Pairing of 20 active spin-½ atoms in shells of a 2:1 oblate trap: quasi-spin bounds

Above two frozen levels, the model keeps five levels at ε = 0, 1, 2, 3, 4 (in model units), with room for Ω = 4, 6, 9, 12, 16 time-reversed pairs. All 20 spin-½ atoms are paired (seniority 0). With p_j pairs in level j, and S₊ = Σ S_j₊ creating a pair in any state,
H = 2 p₂ + 4 p₃ + 6 p₄ + 8 p₅ − G S₊S₋, G = 0.15.
Bound the lowest energy E in this sector.

Bounds are rounded outwards (lower ones down, upper ones up), and the terms that go into them to the safe side. Gaps come from the printed numbers, unless stated otherwise.

The levels are quasi-spins 2, 3, 9/2, 6, 8, with S_j₊S_j₋ = p_j(Ω_j − p_j + 1). The Fermi sea p = (4, 6, 0, 0, 0) gives E ≤ 12 − 0.15·(4·1 + 6·1) = 10.5. The total quasi-spin is ≤ 47/2, so its Casimir gives S₊S₋ ≤ 10·38 = 380 and E ≥ 12 − 0.15·380 = −45. The state φ that attains 380 fills each level to 10/47, and has energy (10/47)·248 − 57 ≤ −4.23.

Schur complement. The state φ draws 10 of 47 places without replacement, so its energy variance is (10·37/46)·[1624/47 − (248/47)²] ≤ 53.978. Orthogonal to φ the quasi-spin is ≤ 45/2, so S₊S₋ ≤ 9·37 and H ≥ 12 − 0.15·333 = −37.95. With φ's energy rounded down, the lower root of (−4.235 − E)(−37.95 − E) = 53.978 gives E ≥ −39.49.

Cooper pairs as bosons. Since p_j ≥ S_j₊S_j₋/Ω_j, Cauchy–Schwarz shows that each pair has at least the energy z, for any z < 0 with G Σ Ω_j/(2ε_j − z) ≤ 1. At z = −2.949 that sum is 0.15·(4/2.949 + 6/4.949 + 9/6.949 + 12/8.949 + 16/10.949) < 1, so E ≥ 10·(−2.949) ≥ −29.49.

Two-level pieces. Write H as a sum of four pieces, each with one step of the spectrum and a share of G, so that E is at least the sum of their minima. With q pairs above level k, a piece is tridiagonal in q, for two quasi-spins that Perron–Frobenius makes maximal.
k | piece | quasi-spins | q | lowest ≥
1 | 2 q − 0.0315 S₊S₋ | 2, 43/2 | 6 to 10 | 3.801
2 | 2 q − 0.048 S₊S₋ | 5, 37/2 | 0 to 10 | −5.566
3 | 2 q − 0.045 S₊S₋ | 19/2, 14 | 0 to 10 | −8.955
4 | 2 q − 0.0255 S₊S₋ | 31/2, 8 | 0 to 10 | −6.713
Piece 1 has diagonal (4.692, 5.6525, 6.739, 7.9515, 9.29) and off-diagonal −0.0315·(√1036, √1728, √1890, √1360). Shifted by −3.801, its pivots are 0.891, 0.698, 0.481, 0.250, 0.081 > 0.
Summing all four, E ≥ −17.44.

Barta. No off-diagonal element of H is positive, so E is at least the least local energy Hψ/ψ of any ψ > 0. With the amplitude Π x_j^p_j on each placement of the 10 pairs, Hψ/ψ = Σ 2ε_j p_j − G[10 + (Σ p_j/x_j)(Σ (Ω_j − p_j) x_j)]. For x = 1, 0.724, 0.484, 0.375, 0.306, the five lowest of the 839 fillings p and the highest are
(0, 0, 0, 10, 0): 60 − 0.15·(10 + 26.667·18.346) ≥ −14.89
(0, 0, 9, 1, 0): 42 − 0.15·(10 + 21.262·17.365) ≥ −14.89
(4, 0, 6, 0, 0): 24 − 0.15·(10 + 16.397·15.192) ≥ −14.87
(4, 6, 0, 0, 0): 12 − 0.15·(10 + 12.288·13.752) ≥ −14.85
(0, 0, 0, 9, 1): 62 − 0.15·(10 + 27.268·18.415) ≥ −14.83
(0, 6, 0, 0, 4): 44 − 0.15·(10 + 21.36·16.528) ≥ −10.46
So E ≥ −14.89.

The projected BCS state (S₁₊ + 0.69 S₂₊ + 0.49 S₃₊ + 0.36 S₄₊ + 0.29 S₅₊)¹⁰|0⟩/10! has a squared norm of about 2160, the t¹⁰ coefficient of (1 + t)⁴ (1 + 0.4761 t)⁶ (1 + 0.2401 t)⁹ (1 + 0.1296 t)¹² (1 + 0.0841 t)¹⁶. It has ⟨p⟩ ≈ 2.30, 2.32, 2.13, 1.70, 1.54 and, from unrounded values, Σ 2ε_j⟨p_j⟩ ≤ 35.7184 and ⟨S₊S₋⟩ ≥ 322.3117, so E ≤ 35.7184 − 0.15·322.3117 ≤ −12.628. Barta's least and greatest local energies Hψ/ψ for a converged ψ > 0 (839 components, 30 ms) give −12.639 ≤ E ≤ −12.638, with ⟨p⟩ ≈ 2.31, 2.32, 2.12, 1.74, 1.50. That upper bound is a gain of 23.138 on the sea, of which this projected state misses 0.043%.

The column G = 0.15 gives the gap from each lower bound above to −12.638, as a share of that gain. The other two use their own gains, and retuned, unrounded bounds.
method | G = 0.0375 | G = 0.15 | G = 0.6 | time
Casimir | 6003% | 140% | 21% | <1 ms
Schur | 5816% | 116% | 7.6% | <1 ms
bosons | 15% | 73% | 13% | 0.1 s
two-level pieces | 586% | 21% | 0.70% | 50 ms
Barta | 508% | 9.7% | 0.27% | 40 ms